A three-state model of the dipole moment μ_z of cyanoacetylene, bounded by hand

Cyanoacetylene, HCCCN, is linear, in the order H–C–C′–C″–N along z. It has C–H = 1.08 Å, C–C′ = 1.21 Å, C′–C″ = 1.38 Å and C″–N = 1.16 Å. Take the Coulomb Hamiltonian Ĥ of 18 electrons (8 more are frozen) in 11 orbitals: 5σ² 6σ² 7σ² 8σ² 9σ² 1π⁴ 2π⁴ of Hartree–Fock (RHF) in cc-pVDZ, and the lowest 2 of the 8 virtual combinations closest to the STO-3G space. A is the dipole moment μ_z, Σqz over all charges q, about the centre of nuclear charge (in D).

Keep only the RHF determinant Φ and the normalized parts 2π² → 3π² of ĤΦ and 2π → 3π of AΦ. In that order, rounding defines a finite model. With rows separated by semicolons, the energy above Φ's, in 0.01 Eh, is
H = [0, 19, 0; 19, 98, −2; 0, −2, 56],
and A = −4.056 + 0.1B, with
B = [0, 0, 88; 0, −25, 107; 88, 107, −12].
Enclose ⟨B⟩ in the lowest eigenvector ψ of H, whose eigenvalue is E₀. Bounds are rounded outwards.

The bounds on s² and 2sΔ, and the second proof's energy U, are rounded up before they are used. Widths and the percentage come from the printed numbers.

Without its first row and column, H has Gershgorin discs that start at 98 − 2 = 96 and 56 − 2 = 54. By interlacing, its second eigenvalue is at least β = 54. The discs of B give −207 ≤ B ≤ 183. A trial vector with mean energy U and variance σ² is within an angle of ψ whose sine s obeys s² ≤ σ²/(σ² + (β − U)²). If B has mean b and variance Δ² in it, splitting ψ along and across it gives b − 2sΔ − s²(b + 207) ≤ ⟨B⟩ ≤ b + 2sΔ + s²(183 − b).

Φ itself has U = b = 0, σ² = 19² = 361 and Δ² = 88² = 7744. So s² ≤ 361/(361 + 54²) ≈ 0.111, 2sΔ ≤ 58.7, and ⟨B⟩ lies in [−82, 80].

First-order perturbation theory gives (1, −19/98, 0/56), and 20 times that rounds to v = (20, −4, 0). Then v·v = 416, Hv = (−76, −12, 8) and Bv = (0, 100, 1332), so U = −1472/416 ≈ −3.53846, σ² = 5984/416 − U² ≈ 1.8639, b = −400/416 ≈ −0.962 and Δ² = 1784224/416 − b² ≈ 4288. So s² ≤ 1.8639/(1.8639 + 57.538²) ≈ 0.000563, 2sΔ ≤ 3.11, and ⟨B⟩ lies in [−4.2, 2.3].

Correcting each entry but the first by its residual over H_ii − U gives (20, −4 + 26.2/101.5, −8/59.5), and 5 times that rounds to v = (100, −19, −1). Then v·v = 10362, Hv = (−361, 40, −18) and Bv = (−88, 368, 6779), so U = −36842/10362 ≈ −3.555491, σ² = 132245/10362 − U² ≈ 0.12098, b = −22571/10362 ≈ −2.178 and Δ² = 46098009/10362 − b² ≈ 4444. So s² ≤ 0.12098/(0.12098 + 57.555²) ≈ 3.66×10⁻⁵, 2sΔ ≤ 0.807, and ⟨B⟩ lies in [−3.0, −1.3].

Correcting each entry but the first by its residual over H_ii − U gives (100, −19 + 27.6/101.6, −1 + 21.6/59.6), and 5 times that rounds to v = (500, −94, −3). Then v·v = 258845, Hv = (−1786, 294, 20) and Bv = (−264, 2029, 33978), so U = −920696/258845 ≈ −3.55693948, σ² = 3276632/258845 − U² ≈ 0.0068460, b = −424660/258845 ≈ −1.641 and Δ² = 1158691021/258845 − b² ≈ 4474. So s² ≤ 0.0068460/(0.0068460 + 57.557²) ≈ 2.07×10⁻⁶, 2sΔ ≤ 0.193, and ⟨B⟩ lies in [−1.84, −1.44].

A second proof needs no gap. If H + λB − L is positive, its mean in ψ gives λ⟨B⟩ ≥ L − E₀ ≥ L − U, with U = −3.55693 from the last v. Each L is just under the lowest eigenvalue of H + λB, found numerically, at the best of 12 round λ of each sign. For λ = 0.001 and L = −3.55876 that matrix is [3.55876, 19, 0.088; 19, 101.53376, −1.893; 0.088, −1.893, 59.54676]. Eliminating from the last row up, exactly but shown rounded, leaves [3.55863, 19.002798; 19.002798, 101.473581], and finally 3.55863 − 19.002798²/101.473581 ≈ 6×10⁻⁶. All pivots are positive, so ⟨B⟩ ≥ (−3.55876 + 3.55693)/0.001 = −1.83.

For λ = −0.001 and L = −3.55542 that matrix is [3.55542, 19, −0.088; 19, 101.58042, −2.107; −0.088, −2.107, 59.56742]. Eliminating from the last row up, exactly but shown rounded, leaves [3.55529, 18.996887; 18.996887, 101.505892], and finally 3.55529 − 18.996887²/101.505892 ≈ 1×10⁻⁵. All pivots are positive, so ⟨B⟩ ≤ (−3.55542 + 3.55693)/(−0.001) = −1.51.

The second proof's interval is 1.2 times narrower than the first proof's best. Together they put ⟨B⟩ in [−1.83, −1.51], and this model's ⟨A⟩ in [−4.239, −4.207] D. Diagonalization (uncertified) gives E₀ = −3.55701, a second eigenvalue of 55.9 against β = 54, and ⟨B⟩ = −1.673, of whose size the width is 19%. With all ¹A₁ states of these orbitals, ⟨A⟩ would be −3.90; the bounds cover neither the truncation nor the rounding.